A Schur complement for the transverse-field Ising model on a graph of five sites and five bonds

The bonds ⟨ij⟩ are 1–2, 2–3, 2–4, 2–5, 4–5. With Pauli matrices, H = Σ J ZᵢZⱼ − Σ h Xᵢ. Enclose the lowest eigenvalue E₀ for
  J = 2 on 4–5 and 1 elsewhere; h = 4 on site 2 and 2 elsewhere

Bounds, including intermediate ones, are rounded outwards (lower ones down, upper ones up). Percentages come from the rounded numbers as printed.

No off-diagonal element is positive, so by Perron–Frobenius some ground state is nonnegative and has every symmetry. Up to the site permutations (1 3) and (4 5), and flipping all spins, the amplitudes (with their weights) are ψ₁ on ↑↑↑↑↑ (2), ψ₂ on ↓↑↑↑↑ (4), ψ₃ on ↑↓↑↑↑ (2), ψ₄ on ↑↑↑↓↑ (4), ψ₅ on ↓↓↑↑↑ (4), ψ₆ on ↓↑↓↑↑ (2), ψ₇ on ↓↑↑↓↑ (8), ψ₈ on ↑↓↑↓↑ (4), ψ₉ on ↑↑↑↓↓ (2). The weight w counts the configurations that share an amplitude. H is symmetric for the squared norm Σ wψ², and ⟨H⟩ = Σ wψ(Hψ)/Σ wψ². On the amplitudes, H acts as
  (Hψ)₁ = 6ψ₁ − 4ψ₂ − 4ψ₃ − 4ψ₄
  (Hψ)₂ = −2ψ₁ + 4ψ₂ − 4ψ₅ − 2ψ₆ − 4ψ₇
  (Hψ)₃ = −4ψ₁ − 2ψ₃ − 4ψ₅ − 4ψ₈
  (Hψ)₄ = −2ψ₁ − 4ψ₇ − 4ψ₈ − 2ψ₉
  (Hψ)₅ = −4ψ₂ − 2ψ₃ − 4ψ₇ − 2ψ₉
  (Hψ)₆ = −4ψ₂ + 2ψ₆ − 4ψ₈ − 4ψ₉
  (Hψ)₇ = −2ψ₂ − 2ψ₄ − 2ψ₅ − 6ψ₇ − 2ψ₈
  (Hψ)₈ = −2ψ₃ − 4ψ₄ − 2ψ₆ − 4ψ₇ − 4ψ₈
  (Hψ)₉ = −4ψ₄ − 4ψ₅ − 4ψ₆ + 2ψ₉

Single out ψ₇, which has the lowest diagonal entry. Call its index a, and write Hₐₖ for the coefficient of ψₖ in (Hψ)ₐ. The block Q of the other amplitudes has no positive off-diagonal element. So for any positive vector u, it exceeds the diagonal matrix of the ratios dₖ = (Qu)ₖ/uₖ by a sum of squares. Eliminating those amplitudes then proves H ≥ E, if E is below every dₖ and Σₖ HₐₖHₖₐ/(dₖ − E) ≤ Hₐₐ − E. With u = (5, 6, 9, 8, 7, 7, 11, 6) the ratios are −62/5, −14/3, −110/9, −33/4, −54/7, −78/7, −108/11, −38/3, and E = −12.88 passes:
  8/(−14/3 + 12.88) + 8/(−33/4 + 12.88) + 8/(−54/7 + 12.88) + 8/(−108/11 + 12.88) ≤ 6.8634 ≤ −6 + 12.88 = 6.88.

With u = (17, 18, 30, 28, 24, 21, 39, 20) the ratios are −202/17, −50/9, −38/3, −115/14, −43/6, −38/3, −370/39, −63/5, and E = −12.76 passes:
  8/(−50/9 + 12.76) + 8/(−115/14 + 12.76) + 8/(−43/6 + 12.76) + 8/(−370/39 + 12.76) ≤ 6.7450 ≤ −6 + 12.76 = 6.76.

For an upper bound, ψ = (5, 5, 9, 9, 7, 6, 10, 12, 6) has Hψ = (−62, −70, −114, −110, −90, −80, −126, −154, −76) and ⟨H⟩ = (−620 − 1400 − 2052 − 3960 − 2520 − 960 − 10080 − 7392 − 912)/(50 + 100 + 162 + 324 + 196 + 72 + 800 + 576 + 72) = −3737/294 ≤ −12.7108. Second-order perturbation theory, Hₐₐ − Σₖ HₐₖHₖₐ/(Hₖₖ − Hₐₐ), gives −6 − 4/5 − 4/3 − 4/3 − 4 ≈ −13.467, provably too low.

Hence −12.76 ≤ E₀ ≤ −12.7108, a gap of 0.56% of the trial energy's depth below the best unsymmetrized configuration (at −4). Numerically (uncertified) E₀ ≈ −12.7207, so the lower bound has 80% of the slack.